How low can the lattice energy of rigid-ion SrMoO₄ be, over all crystal structures?

Ions are modelled as classical hard spheres with central point charges: Sr²⁺ of radius 1.2 Å, Mo⁶⁺ of radius 0.45 Å and O²⁻ of radius 1.4 Å. Two ions that don't overlap have the energy Z_i Z_j/r, with r in Å, so the unit is e²/(4πε₀ Å), about 14.4 eV. The radii only define a model, which needn't reproduce a real compound. Bound E₀, the infimum of the Ewald energy per formula unit over all periodic arrangements with the composition SrMoO₄, at any density and with any cell.

Bounds are rounded outwards (lower ones down, upper ones up), and the separate crystals' energies up. Gaps come from the printed bounds, as does the final percentage saved, which is rounded up.

Onsager spreads each charge over its ion's surface. By Newton's theorem no pair energy changes, and the total with the self-energies Z²/(2R) is a nonnegative field energy. So E₀ ≥ −(4/1.2 + 36/0.45 + 16/1.4)/2 ≈ −(3.3333 + 80 + 11.4286)/2 ≥ −47.4. Shells of like sign may overlap, since that only lowers their repulsion. So the cations' shells can grow by δ if the anions' shrink by δ. The best δ solves 4/(1.2 + δ)² + 36/(0.45 + δ)² = 16/(1.4 − δ)², and δ = 0.67 gives E₀ ≥ −(4/1.87 + 36/1.12 + 16/0.73)/2 ≈ −(2.139 + 32.1429 + 21.9178)/2 ≥ −28.10.

The contact distances are Sr–Sr 2.4, Sr–Mo 1.65, Sr–O 2.6, Mo–Mo 0.9, Mo–O 1.85, O–O 2.8, and the radius ratios are 0.86 and 0.32. Each structure type (or its antitype) below has its free parameters tuned within a range and is shrunk until ions touch. Only the nearest shells are listed.
type | O around Sr | O around Mo | touching, to 0.5% | volume (Å³) | E, at most
TlAlF₄ (c/a = 1.72) | 8 at 3.15, 8 at 3.94 | 6 at 1.98, 16 at 4.43 | O–O | 107 | −20.40
zircon (c/a = 0.97) | 4 at 2.60, 4 at 3.14 | 4 at 1.85, 4 at 3.89 | Sr–O, Mo–O | 121 | −20.03
The first is P4/mmm with a = 3.963 and c/a = 1.721, Sr at (1/2, 1/2, 1/2), Mo at (0, 0, 0), O at (0, 1/2, 0) and (0, 0, 0.29). Separate crystals, SrO (CsCl type, −2.711) + MoO₃ (ReO₃ type, −18.089), give −20.80, which is lower.
The TlAlF₄ type lies 7.7 above the better smearing bound. No shells overlap in it, so all of that is field energy.

More generally, replace each pair energy by a smooth h_ij(r) that is no larger beyond contact. If the matrix of Fourier transforms ĥ_ij(k) is positive semidefinite, the sum of h over all pairs and self-pairs is a sum of squares over k, so E₀ ≥ −[h_SrSr(0) + h_MoMo(0) + 4h_OO(0)]/2. A semidefinite program takes h_ij as a Gaussian-smoothed pair energy plus a polynomial in r² times a Gaussian, and interval arithmetic verifies it. Its dual is the relaxed optimum, a set of neighbour shells (uncertified, and counted only above 0.02 neighbours) that no crystal need have. Gaps are relative to the best lattice energy found.
method | O touching Sr | O touching Mo | h_SrSr(0), h_MoMo(0), h_OO(0) | lower bound | gap | seconds (per Gaussian width)
ionic radii | – | – | 3.333, 80.000, 2.857 | −47.4 | 128% | –
shifted radii | – | – | 2.139, 32.143, 5.479 | −28.10 | 35% | –
degree 3 | 0 | 7.88 | 1.908, 22.570, 5.542 | −23.33 | 12% | 0.8
degree 7 | 2.27 | 7.06 | 1.737, 22.938, 5.211 | −22.76 | 9.4% | 0.8
degree 15 | 2.21 | 6.99 | 1.722, 22.880, 5.204 | −22.71 | 9.2% | 2.9
degree 23 | 2.21 | 6.99 | 1.721, 22.880, 5.204 | −22.71 | 9.2% | 6.5
So −22.71 ≤ E₀ ≤ −20.80.

nearest shells | relaxed optimum | TlAlF₄ type
Sr around Sr | 6.2 at 6.07, 4.02 at 7.51 | 4 at 3.96, 4 at 5.61
Mo around Sr | 2.28 at 4.30, 0.97 at 6.70 | 8 at 4.41, 16 at 7.13
O around Sr | 2.21 at 2.60, 6.81 at 4.60 | 8 at 3.15, 8 at 3.94
Mo around Mo | 7.78 at 3.57, 6.72 at 4.44 | 4 at 3.96, 4 at 5.61
O around Mo | 6.99 at 1.85, 29.1 at 3.86 | 6 at 1.98, 16 at 4.43
O around O | 12.2 at 2.80, 13.4 at 4.28 | 6 at 2.80, 0.5 at 2.86
Without the hard cores between like charges, the bound falls to −25.22, and the optimum has O–O pairs at 1.95.

So forming SrMoO₄ from the separate crystals above can save at most 9.2% of their lattice energy.